A moment hierarchy for Mn₈ as a butterfly with four outer sites

All 8 sites are Mn²⁺ (s = 5/2). H = Σ J Sᵢ·Sⱼ over 13 bonds (model values, cm⁻¹):
J = 6 on 1–5, 1–6, 2–7, 2–8
J = 3 on 3–5, 3–7, 4–6, 4–8
J = 2 on 1–2, 1–3, 1–4, 2–3, 2–4
It has 1,679,616 states and 4 site symmetries. Enclose its ground-state energy E₀.

Bounds are rounded outwards (lower ones down, upper ones up). Gaps and percentages come from the printed bounds.

Luttinger–Tisza. As a matrix, J + diag(μ) ⪰ 0 for μ = 11.86 on {1,2}, 2.68 on {3,4} and 7.31 on {5,6,7,8}. Then H + ½Σ μSᵢ² is a sum of squares, and E₀ ≥ −½Σ μ s(s+1) = −½(2×11.86×8.75 + 2×2.68×8.75 + 4×7.31×8.75) ≥ −255.15. With s² instead, unentangled states have ⟨H⟩ ≥ −182.25.

Or split H into solvable pieces and their symmetry images, and add up the minima. S(A) sums the spins on the sites A:
  S₁·S(2,5,6) ≥ −(5/2)×(15/2 + 1) = −21.25; likewise S₂·S(1,7,8)
  2 S₁·S(5,6) ≥ −2×(5/2)×(5 + 1) = −30; likewise S₂·S(7,8)
  S(1,3,5)² ≥ (1/2)×(3/2) = 0.75; likewise S(1,4,6)², S(2,3,7)² and S(2,4,8)²
  S₅·S(1,3) ≥ −(5/2)×(5 + 1) = −15; likewise S₆·S(1,4), S₇·S(2,3) and S₈·S(2,4)
Pairs in several pieces get their full J: 2×1 = 2 on 1–2; 2×2 + 2×1 = 6 on 1–5; 2 + 1 = 3 on 3–5 (and pairs equivalent by symmetry). Subtract the squares' s(s+1) terms, 12×8.75 = 105. So E₀ ≥ −2×21.25 − 2×30 + 4×0.75 − 4×15 − 105 = −264.5. Luttinger–Tisza's optimum would make S₁·S(2,5,6) ≈ −23.8, below its minimum.

From above, couple spins of sizes a and b to c (a ⊗ b → c), step by step. In a coupled state Sᵢ acts as gᵢS(A) (projection theorem), with g = 1 at first. Joining A to B adds the energy K times the product S(A)·S(B), where K = Σ J gᵢgⱼ over the bonds between them:
  Align S(3,4) to 5: g = 1/2.
  Align S(5,6) to 5: g = 1/2.
  Align S(7,8) to 5: g = 1/2.
  S₁ with S(5,6), 5/2 ⊗ 5 → 5/2: product (8.75 − 8.75 − 30)/2 = −15, K = 2×6×(1/2) = 6, energy −90; g scales by (8.75 − 15)/8.75 = −5/7 and 12/7.
  S(1,5,6) with S(3,4), 5/2 ⊗ 5 → 5/2: product (8.75 − 8.75 − 30)/2 = −15, K = 2×2×(−5/7)×(1/2) + 2×3×(1/2)×(6/7) = 8/7, energy −120/7; g scales by (8.75 − 15)/8.75 = −5/7 and 12/7.
  S(1,3,4,5,6) with S(7,8), 5/2 ⊗ 5 → 5/2: product (8.75 − 8.75 − 30)/2 = −15, K = 2×3×(1/2)×(6/7) = 18/7, energy −270/7; g scales by (8.75 − 15)/8.75 = −5/7 and 12/7.
  S(1,3…8) with S₂, 5/2 ⊗ 5/2 → 0: product (0 − 8.75 − 8.75)/2 = −8.75, K = 2×(−125/343) + 2×2×(−30/49) + 2×6×(6/7) = 2438/343, energy −6095/98.
So E₀ ≤ −90 − 120/7 − 270/7 − 6095/98 = −20375/98, with S = 0.

Matrix-product states of spin 0 keeping 10, 30 and 100 multiplets (0.6 s) certify E₀ ≤ −220.39, −220.69 and −220.69. From below, minimize ⟨H⟩ over moments that obey ⟨O†O⟩ ≥ 0 for O in a growing span of operators, and two commutator conditions that any ground state meets. Quadratics are Sᵢ·Sⱼ, Sᵢ×Sⱼ and the symmetric traceless tensors SᵢᵃSⱼᵇ (also with i = j). Gaps are relative to the best trial energy, −220.69:
  the identity and the 8 spins, which is Luttinger–Tisza with the best μ (10 moments, <0.1 s): E₀ ≥ −255.03, gap 16%
  + quadratics on the 13 bonds (81 moments, <0.1 s): E₀ ≥ −225.09, gap 2.0%
  + quadratics on 26 pairs within distance 2 (128 moments, <0.1 s): E₀ ≥ −222.91, gap 1.0%
  + quadratics on all 28 pairs (128 moments, <0.1 s): E₀ ≥ −222.86, gap 0.98%
  + ⟨[H, Sᵢ·Sⱼ×Sₖ]⟩ = 0 (128 moments, <0.1 s): E₀ ≥ −222.78, gap 0.95%
  + ⟨[O†, [H, O]]⟩ ≥ 0 (128 moments, 0.3 s): E₀ ≥ −222.59, gap 0.86%
  + Sᵢ(Sⱼ·Sₖ) and Sᵢ·Sⱼ×Sₖ on connected sites (645 moments, 0.8 s): E₀ ≥ −221.02, gap 0.15%
So −27.628 ≤ E₀/8 ≤ −27.586. Entanglement gains at least −182.25 + 220.69 = 38.44 cm⁻¹, and the enclosure's width, 0.33, is 0.86% of that.

The quadratics gain 32.17 in reaching −222.86. That bound falls to −225.38 (8% of the gain lost) without Sᵢ·Sⱼ, falls to −248.00 (78% of the gain lost) without Sᵢ×Sⱼ and falls to −222.91 (under 1% of the gain lost) without the tensors.

Uncertified mean ⟨Sᵢ·Sⱼ⟩ in the last relaxation (trial state in brackets), for 24 of the 28 pairs:
  distance 1: −3.53 (−3.38) on 1–2, 2.33 (2.43) on 4 pairs like 1–3, −6.95 (−6.97) on 4 pairs like 1–5, −5.49 (−5.50) on 4 pairs like 3–5
  distance 2: 2.00 (1.86) on 4 pairs like 1–7, 4.54 (4.89) on 3–4, −3.50 (−3.75) on 4 pairs like 3–6
  distance 3: −0.44 (−0.24) on 2 pairs like 5–8
The pieces' gap of 20% arises as the trial state's unrounded correlations give S₁·S(2,5,6) ≈ −17.3 against −21.25, 2 S₁·S(5,6) ≈ −27.9 against −30, S(1,3,5)² ≈ 6.2 against 0.75 and S₅·S(1,3) ≈ −12.5 against −15.

With ⟨H⟩ at most the trial energy, quadratics and commutators certify that in any ground state ⟨Sᵢ·Sⱼ⟩, averaged over the 4 pairs like 1–3, is in [0.98, 3.37], out of [−8.75, 6.25]. Likewise S(S+1) ≤ 3.4, so the total spin is at most 1.